Weighted clusters for the spin-1/2 Heisenberg model on a bond-depleted square lattice, J = (0.4, 1, −0.2)

Spins 1/2 sit on an infinite square lattice with 1/4 of its bonds removed. Its 2D cell has eight sites (A1, A2, B1, B2, C1, C2, D1, D2), and D2(−1,0) is D2 shifted by (−1,0) cells. Each cell's twelve bonds form three symmetry classes:
class 1, J₁ = 0.4: A1–C1, A1–C2, A2–C1, A2–C2 (making squares)
class 2, J₂ = 1: B1–D1, B1–D2, B2–D1, B2–D2(−1,0) (making chains)
class 3, J₃ = −0.2: A1–B1, A1–B2, A2–B1(−1,−1), A2–B2(0,−1) (making chains)
H = Σ J Sᵢ·Sⱼ counts each bond once, with ħ = 1. Bound the ground-state energy per site, e.

Bounds are rounded outwards (lower ones down, upper ones up). Gaps and percentages come from the printed numbers.

Let c₁, c₂, c₃ be the means of ⟨S·S⟩ over each class. Then e = 0.2 c₁ + 0.5 c₂ − 0.1 c₃. Adding angular momenta shows −c₃ ≥ −1/4 on a bond, 2c₁ ≥ −1 on a two-arm star (A1, C1, C2) and 2c₂ ≥ −1 on a two-arm star (B1, D1, D2). Multiplying by 0.1, 0.1 and 0.25 and summing gives e ≥ −0.3750.

Any state bounds e from above. These repeat a unit along the given cell vectors, perhaps with commuting or disjoint gates on top, so that interval arithmetic can evaluate them on the infinite lattice.
optimized unit | repeated by | e ≤
eight unentangled spins | (1,0) (0,1) | −0.2 + 10⁻⁶
eight spins with 12 commuting gates exp(−iθSᶻSᶻ), one a bond, in local axes | (1,0) (0,1) | −0.2970
one 16-site and two 4-site clusters | (2,−1) (1,1) | −0.3156
one 16-site cluster joined by one 4-site gate | (1,1) (1,−1) | −0.3215

For Anderson's cluster bound, spread one cell's total couplings, 1.6 for c₁, 4 for c₂ and −0.8 for c₃, over the matching terms in a cluster, to make an operator W. Averaged over its symmetry copies, ⟨W⟩ = 8e in the ground state, so e ≥ λ/8 for its lowest eigenvalue λ. The weights can be tuned, and other terms added with weights that cancel over equivalent places, since neither changes that average. These are six of 50 clusters tried with tuned weights, each the best trade-off of bound and simplicity in its size range, except III, picked as a weaker contrast:
I, a class-1 bond with three of its four neighbours and one further site: A1, C1, A2, B2, B1, D1
II, A1 with its four neighbours and three further sites: A1, B1, B2, D1, C1, C2, D2, D2(−1,0)
III, a class-1 square with its four neighbours and two further sites: A1, C1, A2, C2, B1, B2, B2(0,−1), B1(−1,−1), D1, D2(−1,−1)
IV, A1 with its four neighbours and six further sites: A1, B1, B2, D1, C1, C2, A2, D2, D2(−1,0), B1(−1,0), B2(1,0)
V, A1 with its four neighbours and eight further sites: A1, B1, B2, D1, C1, C2, A2, D2, D2(−1,0), A2(0,1), A2(1,1), B1(−1,0), B2(1,0)
VI, a dodecagon with four of its twelve neighbours: A1, B1, D2, B2(1,0), A1(1,0), C1(1,0), A2(1,0), B1(0,−1), D1(0,−1), B2(0,−1), A2, C2, A1(0,−1), A2(1,1), C1, C2(1,0)

The table has certified lower bounds on e, with the number of free weights in brackets. The gap is from a row's best bound to the best trial state's energy, relative to that energy's magnitude, 0.3215.
cluster | sites | bonds by class | equal weights | tuned weights | added pair terms | added four-site terms | gap | seconds
I | 6 | 2+2+2 | −0.3641 | −0.3635 (3) | −0.3635 (4) | −0.3635 (10) | 13% | 0.1
II | 8 | 2+4+2 | −0.3475 | −0.3406 (1) | none free | none free | 5.9% | 0.2
III | 10 | 4+4+4 | −0.3570 | none free | none free | none free | 11% | <0.1
IV | 11 | 4+6+2 | −0.3450 | −0.3343 (3) | −0.3342 (5) | −0.3341 (11) | 3.9% | 0.4
V | 13 | 4+6+6 | −0.3467 | −0.3330 (5) | −0.3328 (10) | not run | 3.5% | 2
VI | 16 | 8+4+8 | −0.3607 | −0.3571 (2) | none free | not run | 11% | 14
On V, tuned weights close 54% of the gap from −0.3467 and added pair terms 0.79%. The 13 sites of V beat the 16 of VI by 0.0243.

Number the sites of V from 1 to 13. Each row's terms share its weight evenly.
for | terms | equal weight | mean in a ground state of that W | tuned weight
c₁ | 1–5, 1–6 | 0.8 | −0.493 | 1.32
c₁ | 5–7, 6–7 | 0.8 | −0.499 | 0.28
c₂ | 2–4, 3–4 | 4/3 | −0.458 | 2.03
c₂ | 2–8, 3–9 | 4/3 | −0.348 | 1.45
c₂ | 8–13, 9–12 | 4/3 | −0.602 | 0.52
c₃ | 1–2, 1–3 | −4/15 | 0.065 | −0.58
c₃ | 2–11, 3–10 | −4/15 | 0.163 | −0.32
c₃ | 10–12, 11–13 | −4/15 | 0.153 | 0.1
Equal weights let c₂ be −0.602 on 8–13 but −0.348 on the equivalent 2–8. Tuning gives these two terms the weights 0.26 and 0.73, and both means become −0.452 in a mixture of the tuned W's lowest states. For total Sᶻ = 1/2, 3/2, 5/2, 7/2, 9/2, W's lowest levels are −2.6634, −2.6634, −2.4723, −2.1956, −1.3987, and no other sector goes below the least of them. With these rounded weights, interval Cholesky factorization proves W ≥ −2.6634, so e ≥ −0.3330.

The best lower bound is the table's entry for V with added pair terms, whose certificate isn't printed. So −0.3328 ≤ e ≤ −0.3215, which is 0.1215 to 0.1328 below the unentangled state's −0.2. Quantum Monte Carlo on 960 sites at temperature 1/40 gives an uncertified −0.3253 ± 0.0001, 66% of the way from the lower bound to the upper.
uncertified mean | optimum of cluster V | best trial state | difference × coefficient in e
c₁ | −0.4911 | −0.4894 | 0.0003
c₂ | −0.4521 | −0.4355 | 0.0083
c₃ | 0.0850 | 0.0593 | 0.0026
The last column adds up to 0.0112, which differs from cluster V's gap of 0.0113 owing to rounding.

Retuning cluster V, without added terms, at other values of J₃ gives these bounds, beside its uncertified means:
J₃ | e ≥ | c₁ | c₂ | c₃
−0.8 | −0.3783 | −0.44 | −0.43 | 0.19
−0.6 | −0.3600 | −0.46 | −0.43 | 0.17
−0.4 | −0.3444 | −0.47 | −0.44 | 0.14
0 | −0.3282 | −0.50 | −0.46 | 0.00
0.2 | −0.3344 | −0.48 | −0.45 | −0.12
0.6 | −0.3763 | −0.42 | −0.42 | −0.27
Used as a trial state at another J₃, the original ground state has energy e + (0.5 c₃)(J₃ + 0.2), which can't be below that row's bound. Since e ≤ −0.3215, J₃ = 0.2 gives c₃ ≥ (−0.3344 + 0.3215)/0.2 ≥ −0.065 and J₃ = −0.8 gives c₃ ≤ (−0.3783 + 0.3215)/(−0.3) ≤ 0.190.